Replacing the long-range repulsion in a C₁₂H₁₂ non-Kekulé diradical with one hexagon by a short-range lower bound

The molecule is C₁₂H₁₂, with the SMILES [CH2]c1cc([CH2])c(C=C)cc1C=C. Its 12 carbons, numbered in that order, have one π orbital each, and the 12 bonds are 1–2–3–4–5, 6–7–8, 9–10–11–12, 2–10, 4–6 and 6–9. The Hamiltonian is H = −t Σ hᵢⱼ + U Σ nᵢ↑nᵢ↓ + Σ Vᵢⱼ(nᵢ − 1)(nⱼ − 1), where hᵢⱼ = Σσ (c†ᵢσ cⱼσ + h.c.) hops along a bond. Here t = 2.4 eV and U = 11.13 eV. The geometry is idealized as flat, with bonds of 1.4 Å, regular rings, radial bonds from the rings and 120° angles in the chains; 4–6–7–8 and 2–10–11–12 are trans. The last sum has each pair of atoms once. At r Å apart, Vᵢⱼ is the Mataga–Nishimoto form U/(1 + Ur/14.4) rounded to 0.01 eV, which at the shortest distances gives 5.35 eV at 1.40 Å, 3.87 eV at 2.425 Å and 3.52 eV at 2.80 Å.

E₀ is the lowest energy of this finite Pariser–Parr–Pople model with 12 π electrons. How much of the repulsion can a short-range model keep, while staying below it as an operator?

Bounds are rounded outwards (lower ones down, upper ones up), and the uniform repulsion W is rounded down. Errors come from the printed numbers.

Up to one-body terms the repulsion is ½Σᵢⱼ Vᵢⱼnᵢnⱼ, with Vᵢᵢ = U. Some of its rows are:
atom 1: 11.13, 5.35, 3.87, 2.88, 2.34, 2.62, 2.09, 1.87, 2.88, 3.87, 3.52, 2.62
atom 2: 5.35, 11.13, 5.35, 3.87, 2.88, 3.52, 2.62, 2.27, 3.87, 5.35, 3.87, 2.88
atom 3: 3.87, 5.35, 11.13, 5.35, 3.87, 3.87, 2.88, 2.34, 3.52, 3.87, 2.88, 2.34
atom 6: 2.62, 3.52, 3.87, 5.35, 3.87, 11.13, 5.35, 3.87, 5.35, 3.87, 2.88, 2.62
atom 7: 2.09, 2.62, 2.88, 3.87, 3.52, 5.35, 11.13, 5.35, 3.87, 2.88, 2.34, 2.27
atom 8: 1.87, 2.27, 2.34, 2.88, 2.62, 3.87, 5.35, 11.13, 3.52, 2.62, 2.27, 2.34

Put xᵢ = nᵢ − 1, so that Σxᵢ = 0; all eigenvalues below are on such neutral vectors. If V − W is positive semidefinite on them, dropping ½x·(V − W)x can only lower the energy. This is Onsager's argument, and it leaves the repulsion W and a one-body potential. The simpler model's ground state, tried in the full H, also gives an upper bound. A uniform on-site W can be as large as V's least eigenvalue, 4.459 eV, whose charge pattern is (0.11, −0.39, 0.28, −0.39, 0.11, 0.44, −0.20, 0.08, −0.36, 0.44, −0.20, 0.08). With W = 4.45 eV, the dropped term's mean in H's numerical ground state is spread over V's eigenvectors as follows.

eigenvalue v | ⟨x²⟩ along it | ½(v − 4.45)⟨x²⟩
4.459 | 0.5756 | 0.003
4.780 | 0.4821 | 0.080
5.081 | 0.4786 | 0.151
5.444 | 0.4455 | 0.221
5.903 | 0.4192 | 0.305
6.536 | 0.2979 | 0.311
6.733 | 0.2473 | 0.282
8.678 | 0.1638 | 0.346
9.212 | 0.0978 | 0.233
12.484 | 0.0725 | 0.291
14.918 | 0.0670 | 0.351

A small semidefinite program then chooses, for each of three ranges, a W that is positive semidefinite on neutral vectors and makes that mean nearly least, and V − W ⪰ 0 is checked exactly after rounding. The table has one entry of each symmetry class where some W isn't 0.

atom or pair | V | W on-site | W up to one bond | W up to two bonds
1 | 11.13 | 6.79 | 7.11 | 7.33
2 | 11.13 | 3.76 | 5.84 | 6.83
3 | 11.13 | 5.69 | 5.76 | 7.67
6 | 11.13 | 4.47 | 5.98 | 7.17
7 | 11.13 | 3.99 | 6.06 | 6.96
8 | 11.13 | 6.63 | 6.98 | 7.92
9 | 11.13 | 4.54 | 6.16 | 6.23
1–2 | 5.35 | 0 | 0.95 | 1.62
2–3 | 5.35 | 0 | 0.62 | 1.62
2–10 | 5.35 | 0 | 0.71 | 1.42
6–7 | 5.35 | 0 | 0.70 | 1.75
6–9 | 5.35 | 0 | 0.78 | 1.20
7–8 | 5.35 | 0 | 0.97 | 1.90
1–3 | 3.87 | 0 | 0 | 0.86
1–10 | 3.87 | 0 | 0 | 0.63
2–4 | 3.87 | 0 | 0 | 0.14
2–9 | 3.87 | 0 | 0 | 0.15
2–11 | 3.87 | 0 | 0 | 0.25
3–6 | 3.87 | 0 | 0 | 0.38
6–8 | 3.87 | 0 | 0 | 0.81
6–10 | 3.87 | 0 | 0 | 0.22
7–9 | 3.87 | 0 | 0 | 0.21

Each interacting model's energy is certified by Barta's inequality in Lieb's cone of spin-reflection-positive states, in about 13 s. The best determinant found, with Sᶻ = 1, gives −18.990 eV, which is 2.091 eV above the last row's upper bound. Errors are measured from that bound, as shares of this correlation energy.

W | largest eigenvalue of V − W | dropped term's mean in H's state | Σ⟨nᵢ↑nᵢ↓⟩ in the simpler model | E₀ ≥ | E₀ ≤ | lower bound's error
none (Hartree) | 14.92 | 10.021 | degenerate | −34.669 | – | 650%
uniform on-site | 10.47 | 2.574 | 1.98 | −24.009 | −20.657 | 140%
on-site | 10.02 | 1.846 | 1.86 | −23.162 | −20.804 | 100%
up to one bond | 7.22 | 0.837 | 1.77 | −21.979 | −21.012 | 43%
up to two bonds | 4.61 | 0.531 | 1.73 | −21.636 | −21.055 | 27%
all of V | 0.00 | 0.000 | 1.67 | −21.082 | −21.081 | –

Cutting V off in the fluctuations x, while keeping the one-body potential, isn't safe. Taking U alone or U and the bonds' Vᵢⱼ as W leaves least eigenvalues of −6.67 and −8.06 eV in V − W, and gives energies of about −14.450 and −21.245 eV, the first of which is above E₀.